Diamagnetism and the Landau bound combined

(a) A particle in the plane has H = Π² + V, where Π = p − A and ħ = 2m = 1. The field curl A is B = 2r² + 8, and V = 3r⁴. Enclose its lowest energy E₀ over all angular momenta.
(b) As in (a), with B = 3r² + 8.

Bounds are rounded outwards (lower ones down, upper ones up). Gaps and percentages come from the rounded numbers as printed.

(a) As [Π₁, Π₂] = iB, Π² − B is a square. By the diamagnetic inequality also Π² ≥ div W − W² for any radial field W, with div W = W′ + W/r. Mixing them in shares θ and 1 − θ gives H ≥ U = V + θB + (1 − θ)(div W − W²).

θ = 1 has U = 3r⁴ + 2r² + 8, and so E₀ ≥ 8.

θ = 0 with W = 2r has
  U = 3r⁴ + (4 − 4r²) = 3r⁴ − 4r² + 4
  U − 8/3 = 3r⁴ − 4r² + 4/3 = 3(r² − 2/3)² ≥ 0
so E₀ ≥ 8/3 > 2.666.

θ = 9/10 with W = 2r² + 5r has
  U = 3r⁴ + (9/10)(2r² + 8) + (1/10)(−4r⁴ − 20r³ − 25r² + 6r + 10) = 13r⁴/5 − 2r³ − 7r²/10 + 3r/5 + 41/5
  U − 41/5 = 13r⁴/5 − 2r³ − 7r²/10 + 3r/5 = r(r − 2/3)²(13r/5 + 623/480) + (27/160)r(r − 10/27)² ≥ 0
so E₀ ≥ 41/5 = 8.2.

Upper bound. Take A azimuthal, of size r³/2 + 4r. Radial states see the potential r⁶/4 + 7r⁴ + 16r². The state ψ = e^(−ar²/2) has ⟨rⁿ⁺²⟩/⟨rⁿ⟩ = (n + 2)/(2a), and kinetic energy a. So ⟨H⟩ = a + 3/(2a³) + 14/a² + 16/a, which has a minimum near a = 4.71, and a = 9/2 gives E₀ ≤ 9/2 + 4/243 + 56/81 + 32/9 = 4259/486 < 8.764.

So 8.200 ≤ E₀ ≤ 8.764, a gap of 6.7% of ⟨Π²⟩ (8.48). Numerically (uncertified) E₀ ≈ 8.7420. On the same scale the lower bounds 8.000, 2.666 and 8.200 miss it by 8.8%, 72% and 6.4%, and the upper by 0.26%.

(b) θ = 1 has U = 3r⁴ + 3r² + 8, and so E₀ ≥ 8.

θ = 0 with W = 2r has
  U = 3r⁴ + (4 − 4r²) = 3r⁴ − 4r² + 4
  U − 8/3 = 3r⁴ − 4r² + 4/3 = 3(r² − 2/3)² ≥ 0
so E₀ ≥ 8/3 > 2.666.

θ = 9/10 with W = r² + 6r has
  U = 3r⁴ + (9/10)(3r² + 8) + (1/10)(−r⁴ − 12r³ − 36r² + 3r + 12) = 29r⁴/10 − 6r³/5 − 9r²/10 + 3r/10 + 42/5
  U − 25/3 = 29r⁴/10 − 6r³/5 − 9r²/10 + 3r/10 + 1/15 = r(r − 1/2)²(29r/10 + 17/10) + (3/40)(r − 5/6)² + 7/480 ≥ 0
so E₀ ≥ 25/3 > 8.333.

Upper bound. Take A azimuthal, of size 3r³/4 + 4r. Radial states see the potential 9r⁶/16 + 9r⁴ + 16r². The state ψ = e^(−ar²/2) has ⟨rⁿ⁺²⟩/⟨rⁿ⟩ = (n + 2)/(2a), and kinetic energy a. So ⟨H⟩ = a + 27/(8a³) + 18/a² + 16/a, which has a minimum near a = 4.88, and a = 5 gives E₀ ≤ 5 + 27/1000 + 18/25 + 16/5 = 8947/1000 = 8.947.

So 8.333 ≤ E₀ ≤ 8.947, a gap of 7.1% of ⟨Π²⟩ (8.68). Numerically (uncertified) E₀ ≈ 8.9282. On the same scale the lower bounds 8.000, 2.666 and 8.333 miss it by 11%, 72% and 6.9%, and the upper by 0.22%.